Certified correlations of the spin-(1, ½, ½) Heisenberg distorted diamond chain

Each cell n ∈ ℤ has spins aₙ, bₙ and cₙ of lengths 1, ½ and ½ (ħ = 1), and

H = Σₙ [aₙ·bₙ + cₙ·aₙ₊₁ + 0.75 bₙ·cₙ + 2 (aₙ·cₙ + bₙ·aₙ₊₁)].

Bound the mean of O = aₙ·aₙ₊₁, averaged over n, in every ground state, and then other correlations.

Bounds, including those on probabilities, are rounded outwards (lower ones down, upper ones up). Widths and probabilities come from the printed bounds.

The spectrum of O runs from −2 to 1. A matrix-product state of bond dimension χ = 48 has energy at most U = −4.2921 per cell. A ground state of H is a trial state for H + tΣₙO, so if that operator's energy is at least L(t), then t⟨O⟩ ≥ L(t) − U.

For t = 0.5, that operator is the sum of the translates of

K = a₁·b₁ + c₁·a₂ + 0.75 b₁·c₁ + 2 a₁·c₁ + 2 b₁·a₂ + 0.5 a₁·a₂.

The sectors of K begin at −(39 + 2√177)/16 ≈ −4.101 for total spin 0, −4.106 for 1, −0.8125 for 2 and 3.6875 for 3. So ⟨O⟩ ≥ (−4.106 + 4.2921)/0.5 ≥ 0.372.

For t = −1, take

K = 0.25 a₁·b₁ + 0.75 a₂·b₂ + 0.75 c₁·a₂ + 0.25 c₂·a₃ + 0.25 b₁·c₁ + 0.5 b₂·c₂ + 0.5 a₁·c₁ + 1.5 a₂·c₂ + 1.5 b₁·a₂ + 0.5 b₂·a₃ − 0.5 a₁·a₂ − 0.5 a₂·a₃.

The lowest sectors of K begin at −4.593 for total spin 0, −5.154 for 1 and −4.350 for 2. So ⟨O⟩ ≤ (−5.154 + 4.2921)/(−1) ≤ 0.862.

Averaged over translations, any state's density matrix on the consecutive sites a₁, b₁, c₁, a₂, b₂, c₂, a₃, b₃, c₃ (written a₁…c₃) has equal marginals on its first and last six spins. Minimizing the energy over all such matrices, at round values of t picked with hindsight from the optimization below, gives:

t | L(t) | ⟨O⟩
−1 | −5.142 | ≤ 0.850
−0.5 | −4.717 | ≤ 0.850
−0.2 | −4.4827 | ≤ 0.953
0.2 | −4.2181 | ≥ 0.370
0.5 | −4.083 | ≥ 0.418
1 | −4.042 | ≥ 0.250

With t optimized for each side, and shown rounded, the interval closes as follows. Each row rests on separate certificates, which are not printed. At infinite t, H drops out, which leaves a bound on O alone, such as an end of its spectrum. Widths are fractions of the operator's spectral range.

best cluster tried of each length, by L(0) | L(0) | best t (lower, upper) | ⟨O⟩ | width | time
a₁…a₂ | −4.531 | 0.502, −∞ | 0.374 to 1 | 21% | 0.08 s
a₁…c₂ | −4.482 | 0.53, −∞ | 0.383 to 1 | 21% | 0.2 s
a₁…a₃ | −4.351 | 0.417, −0.81 | 0.424 to 0.858 | 14% | 0.2 s
a₁…b₃ | −4.342 | 0.379, −0.69 | 0.431 to 0.844 | 14% | 0.5 s
a₁…c₃ | −4.342 | 0.379, −0.69 | 0.431 to 0.844 | 14% | 0.9 s

Without any U, a₁…c₃ allows −1.501 to 1; with U = −2.812 (χ = 1), −0.945 to 1; with U = −3.501 (χ = 2), −0.487 to 1; with U = −4.23 (χ = 4), 0.295 to 0.907.

The same method bounds other means. The last two columns, from the density matrix that gives L(0) and from the trial state, are uncertified.

operator | spectral range | proved on a₁…c₃ | width | at L(0) | trial state
aₙ·bₙ | 1.5 | −0.612 to −0.261 | 23% | −0.442 | −0.377
bₙ·cₙ | 1 | 0.129 to 0.235 | 11% | 0.195 | 0.177
aₙ·cₙ | 1.5 | −0.971 to −0.794 | 12% | −0.901 | −0.918
cₙ·bₙ₊₁ | 1 | 0.041 to 0.201 | 16% | 0.146 | 0.074
aₙ·aₙ₊₁ | 3 | 0.431 to 0.844 | 14% | 0.667 | 0.541
bₙ·bₙ₊₁ | 1 | 0.092 to 0.221 | 13% | 0.167 | 0.136
aₙ·bₙ₊₁ | 1.5 | −0.480 to −0.077 | 27% | −0.324 | −0.126
bₙ·cₙ₊₁ | 1 | 0.219 to 0.25 | 3.1% | 0.243 | 0.240
aₙ·cₙ₊₁ | 1.5 | −0.480 to −0.161 | 21% | −0.324 | −0.238

These averages over n have consequences. The spins aₙ and bₙ add up to ½ with mean probability 50.7 to 74.2%. The term 0.75 bₙ·cₙ has a positive mean energy, at least 0.096. The spins aₙ and cₙ are entangled for at least some n, as −0.794 < −0.5, the limit for separable states.